The mixture A₅B₂ in a two-dimensional trap, with Gaussian forces

Five bosons A of mass 1 and two bosons B of mass 4 move in ℝ², each with p²/2m + ½mx² (ħ = ω = 1). A pair at distance r has V = −0.2 exp(−r²/2.25) for AA, V = 0.4 exp(−r²/2.25) for AB and V = −0.4 exp(−r²/2.25) for BB. E is the ground-state energy.

Bounds, including those on the pairs' levels, are rounded outwards (lower ones down, upper ones up). The gap and percentages come from the printed numbers.

The total mass is 5 + 8 = 13. Post's identity makes H − 1 a sum of pair terms ½wp² + ½kr² + V, with k = mm′/13 and w = (m + m′)²/(13mm′). Bazley's projection certifies their levels.
pair | number | k | w | √(wk) | first order | level ≥
AA | 10 | 1/13 | 4/13 | 0.1538 | 0.1538 − 0.1059 | 0.0396
AB | 10 | 4/13 | 25/52 | 0.3846 | 0.3846 + 0.2571 | 0.6287
BB | 1 | 16/13 | 4/13 | 0.6154 | 0.6154 − 0.3273 | 0.2853
So E ≥ 1 + 10 × 0.0396 + 10 × 0.6287 + 0.2853 = 7.9683.

The internal kinetic energy of A₅ and B₂ can be reshared, since any normalized mix of pᵢ − P/N, pⱼ − P′/N′ and two species' relative momentum is conjugate to r, with P and P′ their total momenta. A share s from N bosons of total mass M gives like pairs w = 4s/M, and n unlike pairs √w = Σ√(s(N − 1)²/Mn) + √((M + M′)²/13MM′n). A gives 0.65 (was 5/13) to AA and 0.35 (was 8/13) to AB; B gives 0.23 (was 5/13) to AB and 0.77 (was 8/13) to BB (0.31 s to optimize).
pair | w, rounded down | √(wk) | first order | level ≥
AA | 0.65 × 4/5 ≥ 0.52000 | 0.2000 | 0.2000 − 0.0928 | 0.1003
AB | [√(0.35 × 8/25) + √(0.23 × 1/80) + √(13/400)]² ≥ 0.32326 | 0.3154 | 0.3154 + 0.2748 | 0.5760
BB | 0.77 × 1/2 ≥ 0.38500 | 0.6884 | 0.6884 − 0.3204 | 0.3651
Now E ≥ 1 + 10 × 0.1003 + 10 × 0.5760 + 0.3651 = 8.1281.

From above take exp(−½Σar²), with a = 0.11 for AA, 0.23 for AB and 1.4 for BB. A pair has ⟨r²⟩ = R and ⟨exp(−r²/2.25)⟩ = (1 + R/2.25)^(−1), where R is its resistance in a network of conductances a. Modes within A have stiffness 5 × 0.11 + 2 × 0.23 = 1.01 and within B have stiffness 5 × 0.23 + 2 × 1.4 = 3.95. Energies are rounded up.
pair | R | (1/2)a(1/m + 1/m′) | (1/2)kR | ⟨V⟩ | all such pairs
AA | 2/1.01 ≈ 1.9802 | 0.110000 | 0.076162 | −0.106377 | 0.797850
AB | (4/5)/1.01 + (1/2)/3.95 + 1/2.300 ≈ 1.353444 | 0.143750 | 0.208223 | 0.249762 | 6.017350
BB | 2/3.95 ≈ 0.50633 | 0.350000 | 0.311588 | −0.326521 | 0.335067
With the centre of mass, E ≤ 8.1503.

So 8.1281 ≤ E ≤ 8.1503. The gap 0.0222 is 0.57% of the trial state's Σ|⟨V⟩| = 3.89, and resharing closed 88% of Post's. Gaussians of the unrounded widths overshoot the reshared levels by totals of 0.0078 for AA, 0.0141 for AB and 0.0002 for BB, leaving 0.0001 for the trial state's extra kinetic energy and rounding. Repulsion wins, as E is above the free 7.

Changing only AB gives:
V for AB | A's share to AB | Post | reshared | upper
−0.4 exp(−r²/2.25) | 0.58 | 2.849 | 2.856 | 2.869
0.2 exp(−r²/2.25) | 0.42 | 6.781 | 6.875 | 6.887
0.8 exp(−r²/2.25) | 0.23 | 10.097 | 10.404 | 10.534